Moment hierarchy for the spin-1 Heisenberg model on the diamond-decorated tungsten carbide net, J = (1, 1)

Spins 1 sit on the infinite tungsten carbide net with every bond replaced by a bonded pair of sites, each joined to both its ends. Its 3D cell has 14 sites (A1, A2, B1 to B12), and B6(−1,0,−1) is B6 shifted by (−1,0,−1) cells. Each cell's 30 bonds form two symmetry classes:
class 1, J₁ = 1: A1–B1, A1–B2, A1–B3, A1–B4, A1–B5, A1–B6(−1,0,−1), A1–B7, A1–B8(−1,0,−1), A1–B9, A1–B10, A1–B11, A1–B12, A2–B1(0,−1,0), A2–B2, A2–B3, A2–B4(1,0,0), A2–B5(0,−1,0), A2–B6, A2–B7(0,−1,1), A2–B8, A2–B9(0,−1,1), A2–B10(0,0,1), A2–B11(1,0,0), A2–B12(0,0,1) (making a connected net)
class 2, J₂ = 1: B1–B5, B2–B3, B4–B11, B6–B8, B7–B9, B10–B12 (making dimers)
H = Σ J Sᵢ·Sⱼ counts each bond once, with ħ = 1. Bound the ground-state energy per site, e.

Bounds and proved ranges are rounded outwards (lower ends down, upper ends up). Gaps and percentages come from the printed numbers.

Let c₁, c₂ be the means of ⟨S·S⟩ over each class. Then e = (12/7)c₁ + (3/7)c₂. Squares give a first bound. Their four-spin terms cancel by S×S = iS, and an unbonded pair is given its extreme S·S.
Let S be A1's spin, and L₁ the sum over B1, B2, B3, B4, B5, B6(−1,0,−1), B7, B8(−1,0,−1), B9, B10, B11, B12. For U = −12.3 S − L₁ + iS×L₁ and V = 12.3 + S·L₁,
  0 ≤ U†·U + V² = 453.87 + 70.8 S·L₁ + 3L₁².
On average S·L₁ = 12c₁ and L₁² ≤ 144 + 12c₂, so 849.6 c₁ + 36c₂ ≥ −885.87.
Let S be B1's spin, and L₁ the sum over A1, A2(0,1,0) and L₂ the spin of B5. For U = −2S − 0.8 L₁ − L₂ + iS×(0.8 L₁ + L₂) and V = 2 + S·(0.8 L₁ + L₂),
  0 ≤ U†·U + V² = 12 + 7.68 S·L₁ + 9S·L₂ + 1.92 L₁² + 4.8 L₁·L₂ + 3L₂².
On average S·L₁ = 2c₁, S·L₂ = c₂, L₁² ≤ 6, L₁·L₂ = 2c₁ and L₂² = 2, so 24.96 c₁ + 9c₂ ≥ −29.52.
Multiplying by 1753/2500000 and 0.04481 and adding gives e ≥ −1.94397 + R, with the remainder R = 0.00009 c₁ + 0.00004 c₂ (rounded away from zero). Since c₁ ≥ −2 and c₂ ≥ −2, R ≥ −0.00026. So e ≥ −1.9443.

Any state bounds e from above. These repeat a unit along the given cell vectors, perhaps with commuting or disjoint gates on top, so that interval arithmetic can evaluate them on the infinite lattice.
optimized unit | repeated by | e ≤
14 unentangled spins | (1,0,0) (0,1,0) (0,0,1) | −1.2857
14 spins with 30 commuting gates exp(−iθSᶻSᶻ), one a bond, in local axes | (1,0,0) (0,1,0) (0,0,1) | −1.4125
one 10-site, one 9-site, one 7-site and one 2-site cluster | (1,1,−1) (1,0,0) (0,1,1) | −1.3544
one 10-site, one 9-site, one 7-site and one 2-site cluster joined by four 3-site gates | (1,1,−1) (1,0,0) (0,1,1) | −1.3788

The matrix ⟨P†Q⟩ over any list of operators is positive semidefinite in every state. A ground state averaged over symmetries keeps its energy, so entries can be equated under translations and 48 point operations, and many vanish or coincide by spin symmetries and time reversal. Optimizing over the remaining entries, or moments, is a semidefinite program, whose dual certificate is verified in interval arithmetic. Lists are centred on A1 and B1, with 1 included, and reach is the sum of an operator's sites' distances from the centre, in bonds. For example, with A1, B1, B2 as sites 0 to 2, the matrix's real part, summed over components, includes
P \ Q | S₀ | S₁ | S₂ | iS₀×S₁ | iS₀×S₂
S₀ | 2 | c₁ | c₁ | −c₁ | −c₁
S₁ | c₁ | 2 | ⟨S₁·S₂⟩ | c₁ | 0
S₂ | c₁ | ⟨S₁·S₂⟩ | 2 | 0 | c₁
iS₀×S₁ | −c₁ | c₁ | 0 | 4 − c₁ − ⟨(S₀·S₁)²⟩ | 2⟨S₁·S₂⟩ − Re⟨(S₀·S₁)(S₀·S₂)⟩
iS₀×S₂ | −c₁ | 0 | c₁ | 2⟨S₁·S₂⟩ − Re⟨(S₀·S₁)(S₀·S₂)⟩ | 4 − c₁ − ⟨(S₀·S₂)²⟩

rung | operators added (how many at each centre) | moments | e ≥ | relative gap to −1.4125 | uncertified c₁, c₂ | seconds
1 | Sᵢ to reach 1 (13+4) | 9 | −2.5715 | 82% | −2.00, 1.99 | <0.1
2 | Sᵢ to reach 3 (79+34) | 90 | −2.5715 | 82% | −2.00, 1.99 | 0.1
3 | Sᵢ·Sⱼ on bonds to reach 4 (30+35) | 163 | −2.5715 | 82% | −2.00, 1.99 | 0.2
4 | Sᵢ×Sⱼ on bonds to reach 5 (90+55) | 484 | −1.6031 | 13% | −0.94, 0.01 | 0.8
5 | rank-2 SᵢSⱼ on bonds to reach 4 (30+35) | 484 | −1.6031 | 13% | −0.94, 0.01 | 0.7
6 | products of spins two steps apart to reach 2 (198+63) | 1357 | −1.5213 | 7.7% | −0.80, −0.35 | 4
7 | Sᵢ to reach 4 (99+126); Sᵢ·Sⱼ on bonds to reach 6 (120+55); rank-2 SᵢSⱼ on bonds to reach 5 (90+55); products of spins two steps apart to reach 3 (198+123); three-spin products to reach 4 (336+176) | 4281 | −1.4753 | 4.4% | −0.83, −0.13 | 58
Rank 2 is the symmetric traceless part of the tensor product, and pairs two steps apart get all three products. Three-spin products live on connected triples, as Sᵢ(Sⱼ·Sₖ) and Sᵢ·(Sⱼ×Sₖ). The levels of a bond require −c₂ ≥ −1, but rungs 1, 2 and 3 have −1.99, −1.99 and −1.99. Rung 4 has −0.01.

Starting from rung 6's −1.5213, each group of operators is either dropped or extended by one shell, and the extensions' gains were used to choose rung 7:
operators | e ≥ if dropped | next reach (how many) | moments | e ≥ if extended
Sᵢ | −2.0519 | 4 (99+126) | 1457 | −1.5209
Sᵢ·Sⱼ on bonds | −1.7167 | 5 (90+55) | 1623 | −1.5211
Sᵢ×Sⱼ on bonds | −1.7608 | 6 (120+55) | 1585 | −1.5212
rank-2 SᵢSⱼ on bonds | −1.5215 | 5 (90+55) | 1623 | −1.5212
products of spins two steps apart | −1.6031 | 3 (198+123) | 1406 | −1.5210
three-spin products | absent | 2 (264+12) | 1953 | −1.4787
Dropping Sᵢ costs most, 0.5306 or 488% of that rung's gap. Of the extensions that were run, that of three-spin products gains most, 0.0426 or 39% of that rung's gap.

Rung 7 raises the −1.9443 worked out above to −1.4753, with a separate certificate that isn't printed. So −1.4753 ≤ e ≤ −1.4125, which is 0.1268 to 0.1896 below the unentangled state's −1.2857. Minimizing and maximizing a mean under rung 6 and e ≤ −1.4125 bounds it too.
symmetry-averaged mean | rung 7, uncertified | best trial state | proved range
c₁ | −0.827 | −1.074 | −1.080 to −0.485
c₂ | −0.133 | 1.000 | ≥ −1.354 (valid, but the solve stopped short)
S·S on A1–A2 (2 steps) | 0.870 | not run | ≥ 0.288
S·S on A1–B1(0,−1,0) (3 steps) | −0.684 | not run | −1.012 to −0.095
S·S on A1–B1(0,0,−1) (3 steps) | −0.684 | not run | −1.029 to 0.024 (valid, but the solve stopped short)
S·S on A1–A1(1,0,0) (4 steps) | 0.845 | not run | ≥ −0.285 (valid, but the solve stopped short)
S·S on A1–A1(0,0,1) (4 steps) | 0.845 | not run | not run

At other values of J₂, rung 6 and a state with commuting gates, its repeating unit and angles chosen afresh for each row, give these bounds, beside the rung's uncertified means:
J₂ | e ≥ | e ≤ | relative gap | c₁ | c₂ | S·S on A1–A2
0.25 | −1.7429 | −1.7339 | 0.52% | −1.08 | 1.00 | 0.89
0.5 | −1.6357 | −1.6268 | 0.55% | −1.08 | 1.00 | 0.89
0.75 | −1.5332 | −1.5196 | 0.89% | −1.02 | 0.65 | 0.89
1.25 | −1.5917 | −1.3865 | 15% | −0.64 | −0.91 | 0.83
1.5 | −1.7074 | −1.4529 | 18% | −0.54 | −1.22 | 0.79
2 | −2.0046 | −1.6830 | 19% | −0.41 | −1.51 | 0.73